The Ising ferromagnet in a field on a three-dimensional net with coordination 4 and 5, from its Lee–Yang zeros

The infinite net has sites A, B, C and D in each cell (r₁,r₂,r₃). The bonds are A–A(0,0,1), A–B, A–D, A–D(0,−1,0), B–C, B–D, B–D(1,0,0), C–C(0,0,1), C–D and their translates, where a bare letter means cell 0. Relative to all spins up, each bond of unlike spins has weight u = e^(−2βJ) = 1/2, and each down spin z = e^(−2βh) = 1/3. Bound p = lim (ln Z)/N per site.

Bounds, including that on the zeros' angle, are rounded outwards (lower ones down, upper ones up). Gaps come from the printed numbers.

By Lee and Yang all zeros lie at z = e^(iθ), so p is the mean of g(x) = ½ ln(4/9 + (1/3)x) over x = 2 − 2cos θ in [0, 4], and g's derivatives alternate in sign. The cluster expansion p = Σ bₖzᵏ gives cₖ = ⟨cos kθ⟩ = −k bₖ, and then ⟨x⟩ = 2 − 2c₁, ⟨x²⟩ = 6 − 8c₁ + 2c₂, and so on.

A cell has two sites of coordination 4 and two sites of coordination 5, nine bonds, two triangles and one four-ring. Expanding the density of down spins on Weitz's tree of self-avoiding walks gives, per cell of four sites:
4b₁ = 2u⁴ + 2u⁵, so c₁ = −3/64
4b₂ = 2u⁶ + 4u⁷ − 4u⁹ − 4u¹⁰, so c₂ = −13/512
4b₃ = u⁷ + 4u⁸ + 6u⁹ − 12u¹¹ − (58/3)u¹² − 8u¹³ + 16u¹⁴ + (41/3)u¹⁵, so c₃ ≈ −0.01875
4b₄ = u⁸ + 3u⁹ + 8u¹⁰ + 13u¹¹ − 12u¹² − 38u¹³ − 40u¹⁴ − 50u¹⁵ + 40u¹⁶ + 155u¹⁷ + 60u¹⁸ − 83u¹⁹ − 58u²⁰, so c₄ ≈ −0.01420
4b₅ = 3u¹⁰ + 13u¹¹ + 17u¹² + 17u¹³ − 39u¹⁴ − 163u¹⁵ − 83u¹⁶ + 2u¹⁷ − 59u¹⁸ + 521u¹⁹ + (4417/5)u²⁰ − 303u²¹ − 1201u²² − 363u²³ + 479u²⁴ + (1382/5)u²⁵, so c₅ ≈ −0.01009
4b₆ = 10u¹² + 49u¹³ + (117/2)u¹⁴ − 44u¹⁵ − 187u¹⁶ − 456u¹⁷ − (1072/3)u¹⁸ + 568u¹⁹ + 317u²⁰ + (730/3)u²¹ + 3747u²² + 2688u²³ − 7257u²⁴ − 9076u²⁵ + 3040u²⁶ + (26816/3)u²⁷ + 2045u²⁸ − 2911u²⁹ − (8501/6)u³⁰, so c₆ ≈ −0.007621
The next cₖ are about −0.00622, −0.00526, −0.00439, −0.00374.

For k = 0, 1, …, the moments mₖ = ⟨xᵏ⟩ begin 1, 67/32, 1619/256, 1385369/65536, 4856195/65536, then about 267.017. The means of (4 − x)xᵏ begin 61/32, 525/256, 272487/65536, 685281/65536, then about 29.3816. These means, and the rules and series below, use the unrounded cₖ.

A Gauss, Radau or Lobatto rule replaces the spectrum by a few weighted nodes with the same moments up to order K, fixing none, one or both ends of x's range as nodes. The others are the roots of a polynomial that is orthogonal under the weight which vanishes at those ends. The rule integrates a Hermite interpolant of g, whose remainder has one sign, so rules with a node at 0 give lower bounds and the others upper bounds.
K = 1: Lobatto gives (61/128) g(0) + (67/128) g(4) ≈ −0.1932 + 0.1506, so p ≥ −0.043.
   Gauss gives g(67/32), so p ≤ 0.067.
K = 2: Radau gives 0.3068 g(0) + 0.6932 g(1619/536) ≈ −0.1244 + 0.1291, so p ≥ 0.004.
   Radau gives 0.6519 g(525/488) + 0.3481 g(4) ≈ −0.071 + 0.100, so p ≤ 0.029.
K = 3: Lobatto gives 0.223683 g(0) + 0.512792 g(2.0274) + 0.263525 g(4) ≈ −0.0907 + 0.0291 + 0.0758, so p ≥ 0.0142.
   Gauss, from the roots of 4069376x² − 16562720x + 8942571, gives 0.47895 g(0.64081) + 0.52105 g(3.4293) ≈ −0.1002 + 0.1204, so p ≤ 0.0202.
K = 4: Radau, from the roots of x² − 5.032223x + 5.103679, gives 0.17471 g(0) + 0.40486 g(1.4083) + 0.4204 g(3.624) ≈ −0.07084 − 0.01823 + 0.10557, so p ≥ 0.0165.
   Radau, from the roots of x² − 3.0660x + 1.1173, gives 0.3761 g(0.4227) + 0.4133 g(2.643) + 0.2106 g(4) ≈ −0.1007 + 0.0582 + 0.0606, so p ≤ 0.0181.

Gaps are relative to the last row's midpoint, p ≈ 0.0173, and K = 9 is skipped.
K | p ≥ | p ≤ | gap/p
5 | 0.01709 | 0.01754 | 2.6%
6 | 0.01725 | 0.01739 | 0.81%
7 | 0.017302 | 0.017340 | 0.22%
8 | 0.017315 | 0.017327 | 0.069%
10 | 0.01732092 | 0.01732192 | 0.0058%
These rules and 10 exact moments took 7 s. Up to K = 1 the lower rules don't beat the trivial p ≥ 0. The cluster expansion begins 1/64 + 13/9216 + 91/393216 + 1861/42467328 ≈ 0.01731. Over a range of z, until the bounds grow wide, K = 8 gives:
z | p ≥ | p ≤
1/10 | 0.004821 | 0.004822
1/4 | 0.012625 | 0.012627
1/3 | 0.017315 | 0.017327
1/2 | 0.02750 | 0.02791

The magnetization is M = ⟨(8/9)/(4/9 + (1/3)x)⟩. That function's derivatives have the opposite signs, so the K = 10 rules swap sides and give 0.961245 ≤ M ≤ 0.961268. The lowest node of the upper rule for p, x = 0.0916, proves that zeros come within 0.304 radians of z = 1.